Local energies for the spin-1/2 XXZ model on a graph of six sites and ten bonds

The bonds ⟨ij⟩ are 1–2, 1–3, 2–3, 2–4, 2–5, 3–4, 3–5, 3–6, 4–5, 5–6. H = Σ J [Δ SᵢᶻSⱼᶻ − SᵢˣSⱼˣ − SᵢʸSⱼʸ], in the sector whose total Sᶻ is N below its maximum. Enclose the lowest eigenvalue E₀ for
  (a) N = 3; J = 4; Δ = 4
  (b) N = 3; J = 4; Δ = −2
  (c) N = 3; J = 4; Δ = 1/2

Bounds are rounded outwards (lower ones down, upper ones up). Percentages come from the rounded numbers as printed.

(a) No off-diagonal element is positive, so by Perron–Frobenius some ground state is nonnegative and has every symmetry. Up to the site permutation (1 6)(2 5), and flipping all spins, the amplitudes (with their weights) are ψ₁ on ↓↓↓↑↑↑ (4), ψ₂ on ↓↓↑↑↓↑ (4), ψ₃ on ↓↓↑↑↑↓ (4), ψ₄ on ↓↑↓↑↓↑ (4), ψ₅ on ↓↑↓↑↑↓ (2), ψ₆ on ↓↑↑↓↑↓ (2). The weight w counts the configurations that share an amplitude. H is symmetric for the squared norm Σ wψ², and ⟨H⟩ = Σ wψ(Hψ)/Σ wψ². On the amplitudes, H acts as
  (Hψ)₁ = −2ψ₁ − 4ψ₂ − 2ψ₃ − 2ψ₄
  (Hψ)₂ = −4ψ₁ − 8ψ₂ − 2ψ₃ − 4ψ₄ − 2ψ₆
  (Hψ)₃ = −2ψ₁ − 2ψ₂ − 10ψ₃ − 2ψ₄ − 2ψ₅ − 2ψ₆
  (Hψ)₄ = −2ψ₁ − 4ψ₂ − 2ψ₃ − 18ψ₄ − 2ψ₅ − 2ψ₆
  (Hψ)₅ = −4ψ₃ − 4ψ₄ − 2ψ₆
  (Hψ)₆ = −4ψ₂ − 4ψ₃ − 4ψ₄ − 2ψ₅ − 16ψ₆
The row sums are −10, −20, −20, −30, −10, −30, so E₀ ≥ −30 (Gershgorin).

For any positive ψ, the lowest level is a weighted average of the entry-by-entry ratios Hψ/ψ, as the overlap of ψ with that nonnegative ground state shows. So the least ratio is a lower bound (Barta), while ⟨H⟩ is an upper bound. ψ = (2, 3, 3, 6, 2, 6) gives Hψ = (−34, −74, −68, −146, −48, −148), with ratios of about −17, −24.67, −22.67, −24.33, −24, −24.67. The least gives E₀ ≥ −74/3 ≥ −24.6667, and ⟨H⟩ = (−272 − 888 − 816 − 3504 − 192 − 1776)/(16 + 36 + 36 + 144 + 8 + 72) = −931/39 ≤ −23.8717.

ψ = (4, 9, 8, 18, 6, 19) gives Hψ = (−96, −214, −192, −434, −142, −456), with ratios of about −24, −23.78, −24, −24.11, −23.67, −24. The least gives E₀ ≥ −217/9 ≥ −24.1112, and ⟨H⟩ = (−1536 − 7704 − 6144 − 31248 − 1704 − 17328)/(64 + 324 + 256 + 1296 + 72 + 722) ≤ −24.0175.

ψ = (15, 33, 30, 67, 22, 70) gives Hψ = (−356, −792, −714, −1612, −528, −1684), with ratios of about −23.73, −24, −23.8, −24.06, −24, −24.06. The least gives E₀ ≥ −1612/67 ≥ −24.0598, and ⟨H⟩ = (−21360 − 104544 − 85680 − 432016 − 23232 − 235760)/(900 + 4356 + 3600 + 17956 + 968 + 9800) ≤ −24.0178.

Hence −24.0598 ≤ E₀ ≤ −24.0178, a gap of 0.52% of the trial energy's depth below the best unsymmetrized configuration (at −16). Numerically (uncertified) E₀ ≈ −24.0184, so the lower bound has 99% of the slack.

(b) Now
  (Hψ)₁ = −2ψ₁ − 4ψ₂ − 2ψ₃ − 2ψ₄
  (Hψ)₂ = −4ψ₁ + 4ψ₂ − 2ψ₃ − 4ψ₄ − 2ψ₆
  (Hψ)₃ = −2ψ₁ − 2ψ₂ + 2ψ₃ − 2ψ₄ − 2ψ₅ − 2ψ₆
  (Hψ)₄ = −2ψ₁ − 4ψ₂ − 2ψ₃ + 6ψ₄ − 2ψ₅ − 2ψ₆
  (Hψ)₅ = −4ψ₃ − 4ψ₄ − 2ψ₆
  (Hψ)₆ = −4ψ₂ − 4ψ₃ − 4ψ₄ − 2ψ₅ + 8ψ₆
The row sums are −10, −8, −8, −6, −10, −6, so E₀ ≥ −10.

ψ = (6, 5, 5, 5, 6, 5) gives Hψ = (−52, −44, −44, −34, −50, −32), with ratios of about −8.67, −8.8, −8.8, −6.8, −8.33, −6.4. The least gives E₀ ≥ −44/5 = −8.8, and ⟨H⟩ = (−1248 − 880 − 880 − 680 − 600 − 320)/(144 + 100 + 100 + 100 + 72 + 50) = −2304/283 ≤ −8.1413.

ψ = (10, 8, 8, 7, 9, 7) gives Hψ = (−82, −66, −66, −58, −74, −54), with ratios of about −8.2, −8.25, −8.25, −8.29, −8.22, −7.71. The least gives E₀ ≥ −58/7 ≥ −8.2858, and ⟨H⟩ = (−3280 − 2112 − 2112 − 1624 − 1332 − 756)/(400 + 256 + 256 + 196 + 162 + 98) = −1402/171 ≤ −8.1988.

ψ = (81, 65, 65, 57, 73, 56) gives Hψ = (−666, −534, −534, −468, −600, −446), with ratios of about −8.22, −8.22, −8.22, −8.21, −8.22, −7.96. The least gives E₀ ≥ −74/9 ≥ −8.2223, and ⟨H⟩ = (−215784 − 138840 − 138840 − 106704 − 87600 − 49952)/(26244 + 16900 + 16900 + 12996 + 10658 + 6272) ≤ −8.1996.

Hence −8.2223 ≤ E₀ ≤ −8.1996, a gap of 0.28% of the trial energy's depth below the best unsymmetrized configuration (at 0). Numerically E₀ ≈ −8.1999, so the lower bound has 99% of the slack.

(c) Now
  (Hψ)₁ = −2ψ₁ − 4ψ₂ − 2ψ₃ − 2ψ₄
  (Hψ)₂ = −4ψ₁ − ψ₂ − 2ψ₃ − 4ψ₄ − 2ψ₆
  (Hψ)₃ = −2ψ₁ − 2ψ₂ − 3ψ₃ − 2ψ₄ − 2ψ₅ − 2ψ₆
  (Hψ)₄ = −2ψ₁ − 4ψ₂ − 2ψ₃ − 4ψ₄ − 2ψ₅ − 2ψ₆
  (Hψ)₅ = −4ψ₃ − 4ψ₄ − 2ψ₆
  (Hψ)₆ = −4ψ₂ − 4ψ₃ − 4ψ₄ − 2ψ₅ − 2ψ₆
The row sums are −10, −13, −13, −16, −10, −16, so E₀ ≥ −16.

ψ = (3, 4, 4, 5, 4, 5) gives Hψ = (−40, −54, −54, −68, −46, −70), with ratios of about −13.33, −13.5, −13.5, −13.6, −11.5, −14. The least gives E₀ ≥ −14, and ⟨H⟩ = (−480 − 864 − 864 − 1360 − 368 − 700)/(36 + 64 + 64 + 100 + 32 + 50) = −2318/173 ≤ −13.3988.

ψ = (10, 13, 13, 16, 11, 17) gives Hψ = (−130, −177, −173, −218, −150, −224), with ratios of about −13, −13.62, −13.31, −13.625, −13.64, −13.18. The least gives E₀ ≥ −150/11 ≥ −13.6364, and ⟨H⟩ = (−5200 − 9204 − 8996 − 13952 − 3300 − 7616)/(400 + 676 + 676 + 1024 + 242 + 578) ≤ −13.4226.

ψ = (40, 54, 53, 67, 46, 69) gives Hψ = (−536, −726, −711, −900, −618, −926), with ratios of about −13.4, −13.44, −13.42, −13.43, −13.43, −13.42. The least gives E₀ ≥ −121/9 ≥ −13.4445, and ⟨H⟩ = (−85760 − 156816 − 150732 − 241200 − 56856 − 127788)/(6400 + 11664 + 11236 + 17956 + 4232 + 9522) ≤ −13.4265.

Hence −13.4445 ≤ E₀ ≤ −13.4265, a gap of 0.16% of the trial energy's depth below the best unsymmetrized configuration (at −2). Numerically E₀ ≈ −13.42653, so the lower bound has over 99% of the slack.